Delsarte–Yudin bounds for 15 particles on a circle with the soft-core repulsion 1/(1 + (r/1.5)³)

N = 15 classical particles lie on the unit circle in ℝ², and r is the chord between two. The energy E sums 1/(1 + (r/1.5)³) over all 105 pairs, and E₀ is its minimum. Particles may coincide.

Bounds, including those on the energy's second difference in N, are rounded outwards (lower ones down, upper ones up). Gaps and the slack on the trial come from the printed bounds.

Write 1/(1 + (r/1.5)³) as f(t), with t = x·y = 1 − r²/2. For a pair at the angle θ put P_k(t) = cos kθ. By the addition theorem, each structure factor S_k = 1 + (2/15) Σ_pairs P_k(t) is a sum of squares. For h = Σ c_k P_k,
E = 112.5 c₀ − 7.5 h(1) + Σ_pairs (f − h) + 7.5 Σ_(k≥1) c_k S_k,
so E₀ ≥ 112.5 c₀ − 7.5 h(1) if h ≤ f and c₁, c₂, … ≥ 0. Numerically f = 0.606 + 0.366 P₁ + 0.0539 P₂ − 0.00847 P₃ − 0.00965 P₄ − 0.00444 P₅ − 0.00164 P₆ + … The negative P₃ term rules out h = f.

Linear programs find h, and interval arithmetic proves h ≤ f. The dual optimum (uncertified) gives a particle w partners at each contact point t, and its first negative S_k shows the least degree worth trying next.
degree | t (w) with w ≥ 0.01 | f(t) | lower bound | next S_k ≤ −0.002 (k ≤ 30) | seconds
1 | −0.071 (14) | 0.518 | 54.42 | S₂ = −13 | 0.06
2 | −1 (2.5), −0.245 (8), 1 (3.5) | 0.297, 0.462, 1 | 59.4474 | S₅ = −5.6 | 0.03
5 | −0.907 (3.3), −0.212 (7.2), 1 (3.5) | 0.312, 0.472, 1 | 59.4812 | S₆ = −0.40 | 0.05
6 | −0.901 (3.2), −0.223 (7.3), 1 (3.5) | 0.313, 0.469, 1 | 59.4813 | – | 0.05

The best of 300 descents puts the particles on 3 sites, to within r = 0.02: 3 sites holding 5. Pairs of sites lie at t = −1/2 (×3). Its S_k start 0, 0, 15, 0, 0, 15. Its verified energy gives 59.4813 ≤ E₀ ≤ 59.5323. Random positions average 63.653, so the correlation energy (the amount that the upper bound saves) is 4.121. Relative to the correlation energy, the gap is 124% at degree 1, 2.1% at 2, 1.2% at 5 and 1.2% at 6.

A short certificate is exactly
h = 0.59535 + 0.3508 P₁ + 0.0528 P₂ + 0.001 P₅,
with h ≤ f proved on 19 subintervals. It has h(1) = 0.99995 against f(1) = 1, so E₀ ≥ 59.4772. Its slack on the trial is 0.0551. From unrounded values, the S_k supply under 0.1% of that. The table shares out the rest, assigning the trial's pairs to the nearest local minimum of f − h.
t | P₁, P₂, P₅ | f | h | pairs | share of slack
−0.903 | −0.903, 0.631, 0.605 | 0.31250 | 0.31249 | 0 | 0%
−0.211 | −0.211, −0.911, −0.874 | 0.47240 | 0.47236 | 75 | 97.3%
1 | 1, 1, 1 | 1.00000 | 0.99995 | 30 | 2.7%

The same h gives E₀ ≥ 0.297675N² − 0.499975N for every N.
N | lower | trial's sites × occupancy | upper
13 | 43.807 | 1×4 + 3×3 | 43.952
14 | 51.344 | 2×4 + 2×3 | 51.490
15 | 59.4772 | 3×5 | 59.5323
16 | 68.205 | 4×4 | 68.314
17 | 77.528 | 1×5 + 3×4 | 77.721
With the best bounds for 15, this puts E₀(16) − 2E₀(15) + E₀(14) between 0.48 and 0.85.

Must particles come close? If all pairs have r ≥ r₀, h ≤ f is only needed there, and degree 30 gives E ≥ 59.4847 for r₀ = 0.02, E ≥ 59.5019 for r₀ = 0.05 and E ≥ 59.665 for r₀ = 0.1. The last exceeds the upper bound, so every ground state has a pair with r < 0.1.